Temple's bound with a proved gap for a 13-site piece of the square lattice in the Hubbard model

The sites, with one orbital each, lie on a square grid:

 1   2   3   4
 5   6   7   8
     9  10
    11  12  13

The 17 nearest-neighbour bonds are 1–2–3–4, 5–6–7–8, 9–10, 11–12–13, 1–5, 2–6, 3–7, 4–8, 6–9, 7–10, 9–11 and 10–12. The Hamiltonian is H = −t Σ hᵢⱼ + U Σ nᵢ↑nᵢ↓, where hᵢⱼ = Σσ (c†ᵢσ cⱼσ + h.c.) hops along a bond. Here t = 1 and U = 6, so energies are in units of t.

With four electrons and total spin 0, this finite lattice model has 2,366 multiplets, with energies E₀ ≤ E₁ ≤ …. We bound E₀ from both sides, using only products of the Hamiltonian with vectors.

Bounds are rounded outwards: lower ones (including Temple's ρ) down, and upper ones (the mean energies) up. Differences and percentages come from the printed numbers.

Temple's inequality says that a state with mean energy m and variance σ² gives E₀ ≥ m − σ²/(ρ − m), provided that m < ρ ≤ E₁. It follows from ⟨(H − E₀)(H − ρ)⟩ ≥ 0. A Ritz value for E₁ is an upper bound, so it can't serve as ρ. But the repulsion is positive, so no level Eⱼ falls as U grows, and at U = 0 all are known. The one-electron levels are ±2.9383, ±2.0421, ±1.6881, ±0.9635, ±0.5018, ±0.4084 and 0. Listing their occupations from the lowest up, the free singlets begin:

level | occupations | energy
E₀ | 22 | −9.9608
E₁ | 211 | −9.6068
E₂ | 202 | −9.2528
E₃ | 2101 | −8.8822
E₄ | 121 | −8.7106
E₅ | 2011 | −8.5282

The free E₁ gives ρ = −9.607, but at U = 6 the best trial state has m = −8.901883, which is above it. So start from E₄ ≥ −8.711 and raise U in steps, with the start and the steps planned from the numerical low spectrum up to the final U. Eⱼ ≥ x means that at most j levels lie below x, so finding i of them in a window under x leaves at most j − i below the window, there and at all larger U. Residuals verify each value to 10⁻⁴ (0.04 s in all, without the planning).

U | known | eigenvalues found below that | conclusion
0.4 | E₄ ≥ −8.711 | −8.7164 | E₃ ≥ −8.717
1.75 | E₃ ≥ −8.717 | −8.7256 | E₂ ≥ −8.726
5.3 | E₂ ≥ −8.726 | −8.7327 | E₁ ≥ −8.733

So ρ = −8.733 is valid at U = 6, whereas such a chain from E₂ or E₃ is estimated to end near −9.26 or −8.89. The trial states are Lanczos vectors grown from the free ground singlet, which has Σ⟨nᵢ↑nᵢ↓⟩ = 0.0064 + 0.0344 + 0.0320 + 0.0054 + 0.0046 + 0.0391 + 0.0381 + 0.0039 + 0.0415 + 0.0539 + 0.0351 + 0.0752 + 0.0038 = 0.3734, and so m ≈ −9.9608 + 6×0.3734. The tridiagonal matrix begins with −7.72, 1.89, 6.60, 4.15, 2.99 on its diagonal and 3.24, 4.09, 8.03, 5.06 beside it. Lehmann's bound is Temple's for the vector of the same Krylov space that makes it highest. Widths are shares of the 1.18 that m gains in all.

Lanczos steps | m ≥ E₀ | σ² | ρ − m | Temple | width | Lehmann | width
0 | −7.719 | 10.5 | −1.014 | no bound | – | no bound | –
1 | −8.708 | 1.43 | −0.025 | no bound | – | no bound | –
2 | −8.810 | 0.459 | 0.077 | −14.8 | 508% | −13.6 | 406%
3 | −8.8638 | 0.160 | 0.1308 | −10.09 | 104% | −9.74 | 74%
4 | −8.881 | 0.0734 | 0.148 | −9.38 | 42% | −9.19 | 26%
6 | −8.8959 | 0.0158 | 0.1629 | −8.993 | 8.2% | −8.949 | 4.5%
8 | −8.899 | 0.00716 | 0.166 | −8.943 | 3.7% | −8.917 | 1.5%
10 | −8.9011 | 0.00285 | 0.1681 | −8.919 | 1.5% | −8.9073 | 0.53%
12 | −8.9016 | 0.000578 | 0.1686 | −8.9051 | 0.30% | −8.9033 | 0.14%
15 | −8.90178 | 0.000117 | 0.16878 | −8.90248 | 0.059% | −8.90206 | 0.024%
20 | −8.901860 | 0.000085 | 0.168860 | −8.90237 | 0.043% | −8.901905 | 0.0038%
25 | −8.901883 | 0.0000026 | 0.168883 | −8.901899 | 0.0014% | −8.901889 | 0.00051%

Taking E₀ ≈ −8.901883, after six steps the upper bound is off by 0.0060 and Temple's by 0.091. The inequality allows the admixed states to sit at ρ, 0.169 above E₀, while their typical excitation energy σ²/(m − E₀) is 0.0158/0.0060 ≈ 2.6. The numerical E₁ ≈ −8.683 in place of ρ would narrow Temple's last bracket by a factor of 1.30. Temple's last bound is −8.901899, and Lehmann's best gives −8.901889 ≤ E₀ ≤ −8.901883. This singlet is nondegenerate, with the next at least 0.168883 higher.